Weighted Anderson clusters for a spin-(3/2, ½, 3/2, ½) Heisenberg strip with four sites, one triangle and one pentagon per cell

Each cell n ∈ ℤ has spins aₙ, bₙ, cₙ and dₙ of lengths 3/2, ½, 3/2 and ½ (ħ = 1), and

H = Σₙ [aₙ·bₙ + bₙ·cₙ + aₙ·cₙ + bₙ·dₙ + dₙ·bₙ₊₁ + cₙ·aₙ₊₁].

Bound the ground-state energy per cell, e, by sharing each coupling among its copies in a finite cluster, equally and then optimally.

Gaps come from the printed, rounded bounds.

If the translates of K add up to H, then e is at least K's lowest level. All bounds are verified and rounded outwards. On the consecutive sites a₁, b₁, c₁, d₁, a₂, b₂ (written a₁…b₂), equal shares give

K = (1/2) (a₁·b₁ + a₂·b₂) + b₁·c₁ + a₁·c₁ + b₁·d₁ + d₁·b₂ + c₁·a₂.

The lowest sectors of K begin at −6.103 for total spin 0 (8 multiplets), −7.4264 for 1 (21), −7.223 for 2 (25) and −5.632 for 3 (20). So e ≥ −7.427.

The lowest multiplet has ⟨a₁·b₁⟩ = −0.07 and ⟨a₂·b₂⟩ = −1.07. To first order, moving part of a positive coupling to a copy with a higher mean raises the level. Optimizing and rounding gives

K = 0.75 a₁·b₁ + 0.25 a₂·b₂ + b₁·c₁ + a₁·c₁ + b₁·d₁ + d₁·b₂ + c₁·a₂.

The lowest sectors of K begin at −6.104 for total spin 0, −7.2961 for 1, −7.058 for 2 and −5.589 for 3. So e ≥ −7.297.

Matrix-product states of bond dimension χ give e ≤ −6.032 (χ = 2), −6.414 (χ = 4), −6.573 (χ = 8), −6.624 (χ = 16), −6.650 (χ = 32) and −6.658 (χ = 48). For 7 of the 14 clusters tried, picked by their results, the table has the lower bound with equal shares, that level's total spin, and the bound with optimized shares. A gap is the distance to −6.658 as a fraction of |e| ≈ 6.658.

cluster | spins | states | equal shares | total spin | gap | optimized | gap | time
c₁…d₂ | 6 | 512 | −7.208 | 2 | 8.3% | −7.208 | 8.3% | 0.02 s
a₁…c₂ | 7 | 2048 | −7.206 | ½ | 8.2% | −7.134 | 7.1% | 0.07 s
a₁…d₂ | 8 | 4096 | −7.123 | 1 | 7.0% | −7.047 | 5.8% | 0.2 s
b₁…a₃ | 8 | 4096 | −7.498 | 1 | 13% | −7.134 | 7.1% | 0.2 s
c₁…b₃ | 8 | 4096 | −7.498 | 1 | 13% | −7.134 | 7.1% | 0.1 s
d₁…c₃ | 8 | 4096 | −7.123 | 1 | 7.0% | −7.047 | 5.8% | 0.2 s
d₁…d₃ | 9 | 8192 | −7.053 | ½ | 5.9% | −6.990 | 5.0% | 0.2 s

So −6.990 ≤ e ≤ −6.658. The lower bound comes from the row d₁…d₃, whose shares are listed below. On a₁…c₂ optimizing gains 0.072. With the rest kept equal, reweighting aₙ·bₙ alone recovers 78% of the unrounded gain; bₙ·cₙ alone, 78%; aₙ·cₙ alone, under 0.1% (separate gains need not add up).

On d₁…d₃, the rounded shares below, listed from left to right, prove e ≥ −6.990. At the optimum, some state of the lowest level gives all copies of a term one mean. The means are uncertified.

term | copies' means at equal shares | new shares | common mean at the optimum | trial state
aₙ·bₙ | −0.33, 0.10 | 0.45, 0.55 | −0.061 | −0.043
bₙ·cₙ | 0.10, −0.33 | 0.55, 0.45 | −0.061 | −0.235
aₙ·cₙ | −2.88, −2.88 | 0.5, 0.5 | −2.935 | −2.676
bₙ·dₙ | −0.33, −0.57 | 0.7, 0.3 | −0.456 | −0.300
dₙ·bₙ₊₁ | −0.57, −0.33 | 0.3, 0.7 | −0.456 | −0.531
cₙ·aₙ₊₁ | −3.05 | 1 | −3.019 | −2.874

With coupling J on cₙ·aₙ₊₁, the cluster a₁…b₂ has these rounded best shares. The upper bounds use χ ≤ 16.

J | equal-share bound | shares of aₙ·bₙ | e ≥ | e ≤
0.25 | −5.543 | 0.9, 0.1 | −5.192 | −4.812
0.5 | −6.059 | 0.75, 0.25 | −5.841 | −5.311
1.5 | −8.957 | 0.75, 0.25 | −8.885 | −8.116
2 | −10.569 | 0.7, 0.3 | −10.532 | −9.701